Ground-state phase diagram of the hard-core lattice gas on the triangular lattice

The infinite triangular lattice consists of the integer points (x, y), with metric R² = x² + xy + y². Each site has an occupation n = 0 or 1, and H = Σ V nᵢnⱼ − Σ μ nᵢ, counting each pair once, with couplings labelled by symmetry class. No two particles may form a pair of class 1 or 2.

class | R² | example | pairs per site
1 | 1 | (0,0) to (1,0) | 3
2 | 3 | (0,0) to (1,1) | 3
3 | 4 | (0,0) to (2,0) | 3
4 | 7 | (0,0) to (2,1) | 6

Bound the ground-state energy per site, E₀, for all real V₃, V₄ and μ.

With spatial averages θ = ⟨n⟩ and P = ⟨nᵢnⱼ⟩, the energy per site is E = −μθ + 3V₃P₃ + 6V₄P₄. An inequality that holds in every state of a small cluster can be averaged over all the cluster's symmetry images. That makes it a linear constraint on these moments in any configuration, periodic or not. Below, a, b, c, … are the values on a cluster's sites, in order, and brackets give the classes of their pairs.

On the 4-site cluster a (1,−1), b (−2,0), c (0,0), d (0,1) [ac, ad, cd excluded; bc in class 3; ab, bd in 4], the integer N = a−b+c+d has ⟨N⟩ = 2θ and ⟨N²⟩ = 4θ − 2P₃ − 4P₄, so N(N−1) ≥ 0 gives L₁ = θ − P₃ − 2P₄ ≥ 0.
On the centred hexagon a (1,0), b (2,0), c (0,1), d (1,1), e (2,1), f (0,2), g (1,2) [ab, ac, ad, ae, af, bc, bd, be, bg, cd, cf, cg, de, df, dg, ef, eg, fg excluded; ag, bf, ce in 3], N = a+b+c+d+e+f+g has ⟨N⟩ = 7θ and ⟨N²⟩ = 7θ + 6P₃, so (N−1)(N−2) ≥ 0 gives L₂ = 1 − 7θ + 3P₃ ≥ 0.
On a (2,−1), b (0,0), c (1,0), d (2,0), e (0,1), f (1,1), g (2,1), k (0,2), l (1,2) [ab, ac, ad, af, bc, be, bf, cd, ce, cf, cg, ck, de, df, dg, dl, ef, ek, el, fg, fk, fl, gk, gl, kl excluded; ae, ag, bd, bk, cl, dk, eg in 3; ak, al, bg, bl in 4], N = a+b+c+d+e+f+g+k+l has ⟨N⟩ = 9θ and ⟨N²⟩ = 9θ + 14P₃ + 8P₄, so (N−1)(N−2) ≥ 0 gives L₃ = 1 − 9θ + 7P₃ + 4P₄ ≥ 0.
On a (2,−1), b (0,0), c (1,0), d (2,0), e (−1,1), f (0,1), g (1,1), k (0,2), l (1,2) [ab, ac, ad, ag, bc, be, bf, bg, cd, ce, cf, cg, ck, df, dg, dl, ef, ek, fg, fk, fl, gk, gl, kl excluded; af, bd, bk, cl, dk, eg in 3; ae, ak, al, bl, de, el in 4], N = a+b+c+d+e+f+g+k+l has ⟨N⟩ = 9θ and ⟨N²⟩ = 9θ + 12P₃ + 12P₄, so (N−1)(N−2) ≥ 0 gives L₄ = 1 − 9θ + 6P₃ + 6P₄ ≥ 0.
On a (1,−1), b (2,−1), c (0,0), d (1,0), e (2,0), f (3,0), g (0,1), k (1,1), l (2,1), m (0,2), add these lines, whose means follow the arrows:
  −(a + b + d + e + f + g + k + m) → −8θ
  ak + bg + df + em → 4P₃
  af + am + bm + fg + fm − cl → 4P₄
Over 31 allowed states the least sum is −1, so L₅ = 1 − 8θ + 4P₃ + 4P₄ ≥ 0.

These, with the obvious P₃ ≥ 0 and P₄ ≥ 0, enclose a polytope with 6 vertices. As E is linear, its least value at a vertex bounds E₀ from below.

vertex | k with Lₖ = 0 | θ | P₃ | P₄ | E
I | 1 | 0 | 0 | 0 | 0
II | 1, 2, 5 | 1/4 | 1/4 | 0 | (3V₃ − μ)/4
III | 2, 3, 4, 5 | 1/6 | 1/18 | 1/36 | (V₃ + V₄ − μ)/6
IV | 1, 2, 3 | 1/7 | 0 | 1/14 | (3V₄ − μ)/7
V | 3, 4 | 1/9 | 0 | 0 | −μ/9
VI | 4, 5 | 1/6 | 1/12 | 0 | (3V₃ − 2μ)/12

Periodic structures realize these:
I: the empty lattice.
II: particles only at (0,0), with periods (2,0), (0,2) (4-site 2×2 cell).
III: particles only where 2x − y ≡ 0 mod 6 (6-site cell).
IV: particles only where 2x − y ≡ 0 mod 7 (7-site √7×√7 cell).
V: particles only at (0,0), with periods (3,0), (0,3) (9-site 3×3 cell).
VI: particles only at (0,0), (2,0), with periods (2,2), (−2,4) (12-site 2√3×2√3 cell).

As all 6 are realized, the bound is always exact. A realized vertex is a ground state wherever no adjacent vertex (in brackets) is lower:
I: 3V₃ ≥ μ (II), 3V₄ ≥ μ (IV), μ ≤ 0 (V).
II: μ ≥ 3V₃ (I), 2V₄ + μ ≥ 7V₃ (III), 4V₄ + μ ≥ 7V₃ (IV), μ ≥ 6V₃ (VI).
III: 7V₃ ≥ 2V₄ + μ (II), 11V₄ + μ ≥ 7V₃ (IV), μ ≥ 3V₃ + 3V₄ (V), V₃ ≥ 2V₄ (VI).
IV: μ ≥ 3V₄ (I), 7V₃ ≥ 4V₄ + μ (II), 7V₃ ≥ 11V₄ + μ (III), 2μ ≥ 27V₄ (V).
V: μ ≥ 0 (I), 3V₃ + 3V₄ ≥ μ (III), 27V₄ ≥ 2μ (IV), 9V₃ ≥ 2μ (VI).
VI: 6V₃ ≥ μ (II), 2V₄ ≥ V₃ (III), 2μ ≥ 9V₃ (V).

The last table starts from the box in which each moment has its own range, and admits the Lₖ by cluster size. It counts the region's vertices and those that a structure realizes. The searches whose results were kept took 0.1 s, with candidate clusters and inequalities already listed.

inequalities | vertices | realized | relative volume
none | 8 | 1 | 2640
up to 4 sites | 4 | 1 | 220
up to 7 sites | 4 | 3 | 1.12
up to 9 sites | 6 | 5 | 1.02
up to 10 sites | 6 | 6 | 1.00